Ground-state bootstrap of a double well coupled to a harmonic mode

On the whole of ℝ², with ħ = 1, H = ½(p_x² + p_y²) + V and
  V = (x² − 1)² + 0.5x + 0.5(y − x)².
Bound the ground energy E₀ on both sides.

Bounds, including derived ones, are rounded outwards (lower ones down, upper ones up). Widths, growth factors and percentages come from the printed numbers, and keep two significant digits.

Expanded, V = x⁴ − 1.5x² − xy + 0.5y² + 0.5x + 1. The partial derivatives of V are
  V_x = 4x³ − 3x − y + 0.5
  V_y = −x + y
Stationarity, ⟨[H, O]⟩ = 0, gives
  O = xp_x: ⟨p_x²⟩ = 4⟨x⁴⟩ − 3⟨x²⟩ − ⟨xy⟩ + 0.5⟨x⟩
  O = yp_y: ⟨p_y²⟩ = −⟨xy⟩ + ⟨y²⟩
  O = p_x: 4⟨x³⟩ − 3⟨x⟩ − ⟨y⟩ + 0.5 = 0
  O = p_y: −⟨x⟩ + ⟨y⟩ = 0
So E₀ = ⟨ε⟩, with ε = 3x⁴ − 3x² − 2xy + y² + 0.75x + 1.

Every state has ⟨O†O⟩ ≥ 0, and the ground state also has ⟨O†[H, O]⟩ ≥ 0, as O cannot lower its energy. For O = ∂_x + W, with a polynomial W, these are ⟨P⟩ ≥ 0 and ⟨N⟩ ≥ 0, where
  P = xV_x + W² − W_x, N = ½V_xx − 2WV_x + 0.5|∇W|², and likewise in the other variables.

From below:
  O = ∂_x + 0.52 + 0.85x − 0.58y − 0.49x²: P₁ = 4.2401x⁴ − 0.833x³ + 0.5684x²y − 2.7871x² − 1.986xy + 0.3364y² + 2.364x − 0.6032y − 0.5796
  O = ∂_y + 0.37 − 0.63x + 0.81y − 0.35x²: P₂ = 0.1225x⁴ + 0.441x³ − 0.567x²y + 0.1379x² − 2.0206xy + 1.6561y² − 0.4662x + 0.5994y − 0.6731
  ε − 0.5P₁ − 0.5P₂ = 0.8187x⁴ + 0.196x³ − 0.0007x²y − 1.6754x² + 0.0033xy + 0.00375y² − 0.1989x + 0.0019y + 1.62635
This equals 0.73 + vᵀGv, where the positive pivots of G's Gaussian elimination show that it is a sum of squares:
  v = (y, x², x, 1), G = [0.00375, −0.00035, 0.00165, 0.00095; −0.00035, 0.8187, 0.098, −0.85; 0.00165, 0.098, 0.0246, −0.09945; 0.00095, −0.85, −0.09945, 0.89635], pivots ≈ 0.0038, 0.82, 0.012, 0.013
Hence E₀ ≥ 0.73.

From above:
  O = ∂_x − 1.37 + 1.24x − 0.32y + 1.19x² + 0.002x³: P₃ = 0.000004x⁶ + 0.00476x⁵ + 5.42106x⁴ − 0.00128x³y + 2.94572x³ − 0.7616x²y − 4.729x² − 1.7936xy + 0.1024y² − 5.2776x + 0.8768y + 0.6369
  O = ∂_x + 2.37x − 0.272y − 0.001x² + 0.039x³: N₄ = −0.312x⁶ + 0.008x⁵ − 18.7191555x⁴ + 2.254x³y − 0.045234x³ − 0.002x²y + 20.498292x² + 3.108xy − 0.544y² − 2.37474x + 0.272y + 1.345442
  O = ∂_y − 0.095 − 1.22x + 0.961y + 0.129x² + 0.338x³: P₅ = 0.114244x⁶ + 0.087204x⁵ − 0.808079x⁴ + 0.649636x³y − 0.37898x³ + 0.247938x²y + 1.46389x² − 3.34484xy + 1.923521y² + 0.2318x − 0.18259y − 0.951975
  O = ∂_y − 0.244x + 0.962y − 0.011x² − 0.007x³: N₆ = −0.0137795x⁴ + 0.014x³y − 0.021538x³ + 0.022x²y − 0.482634x² + 2.412xy − 1.924y² + 0.005368x + 0.99249
  −ε − 0.0333P₃ − 0.184N₄ − 0.0009P₅ − 0.887N₆ + 0.086V_x − 0.353V_y = 0.0573050472x⁶ − 0.0017089916x⁵ + 0.2767530016x⁴ − 0.4276960484x³y + 0.273675868x³ + 0.0059921358x²y − 0.187431171x² − 0.648578764xy + 0.8015429111y² − 0.047273796x − 0.518081109y − 2.1052519505
This equals −2.54 + vᵀGv:
  v = (x³, y, x², x, 1), G = [0.0573050472, −0.2138480242, −0.0008544958, 0.0859, 0.0695; −0.2138480242, 0.8015429111, 0.0029960679, −0.324289382, −0.2590405545; −0.0008544958, 0.0029960679, 0.1049530016, 0.067337934, −0.186; 0.0859, −0.324289382, 0.067337934, 0.184568829, −0.023636898; 0.0695, −0.2590405545, −0.186, −0.023636898, 0.4347480495], pivots ≈ 0.057, 0.0035, 0.10, 0.0072, 0.018
Hence E₀ ≤ 2.54.

Give weight 1 to x and weight 2 to y and each momentum. Both conditions, for all O up to a total weight, and stationarity, for products of two such O, form a semidefinite program in the moments. Its least and greatest ⟨H⟩ bound E₀, and its duals are checked exactly. The width between the bounds is relative to the zero-point energy, E₀ − min V ≈ 1.83.

constraints | free moments | lower | upper | width | seconds
⟨V⟩ with position moments only | 8 | −0.5148 | none | — | 0.01
weight 2, without ⟨O†[H, O]⟩ ≥ 0 | 6 | 0.76 | none | — | 0.01
weight 2 (6 operators) | 7 | 0.76 | 1.87 | 0.61 | 0.03
weight 3 (10 operators) | 15 | 1.270 | 1.63 | 0.20 | 0.05
weight 4 (20 operators) | 24 | 1.31129 | 1.31199 | 3.8×10⁻⁴ | 0.1
weight 5 (30 operators) | 42 | 1.3113898 | 1.3114002 | 5.7×10⁻⁶ | 0.4
weight 6 (50 operators) | 55 | 1.31139274 | 1.31139275 | 5.5×10⁻⁹ | 2

Trial states give E₀ ≤ 1.371 (Hartree product) and E₀ ≤ 1.31139275 (44 oscillator states a variable). The bootstrap's upper bound passes the first at weight 4.

With constraints left out at weight 4, each bound's distance from the opposite end of the best interval, [1.31139274, 1.31139275], grows by the factor in brackets:

restriction | lower | upper
momenta appear in no product | 1.271 (×390) | 1.86 (×920)
no O above weight 2 mixes variables | 1.3097 (×16) | 1.388 (×130)
⟨O†O⟩ only without momenta | 0.96 (×3400) | 1.50 (×320)
no O of weight 4 acts on x | 1.272 (×380) | 1.60 (×480)
no O of weight 4 acts on y | 1.3098 (×16) | 1.366 (×91)

The same constraints bound other means. The further columns are uncertified.

mean of | certified at weight 4 | a loose optimum at weight 2, without ⟨O†[H, O]⟩ ≥ 0 | Hartree product state
x | [−0.6224, −0.6192] | −0.060 | −0.70
y | [−0.6224, −0.6192] | −0.060 | −0.70
x² | [0.7283, 0.7295] | 1.03 | 0.76
y² | [1.0004, 1.0024] | 1.15 | 1.00
xy | [0.5401, 0.5418] | 0.74 | 0.50
x⁴ | [1.0137, 1.0159] | 1.08 | 1.05
p_x² | [1.0196, 1.0226] | 0.45 | 1.10

The variance of y is at least 0.613, so the dipole sum rule makes its polarizability at least 4 × 0.613² ≥ 1.503. A Gaussian with variances 0.2 and 0.5, centred at (−0.75, −0.75), gives E₀ ≤ 1.437, above the best upper bound by 6.9% of the zero-point energy. The harmonic approximation min V + ½Σω, with min V ≈ −0.515 and ω ≈ 0.95, 3.24, gives 1.58, which is provably too high.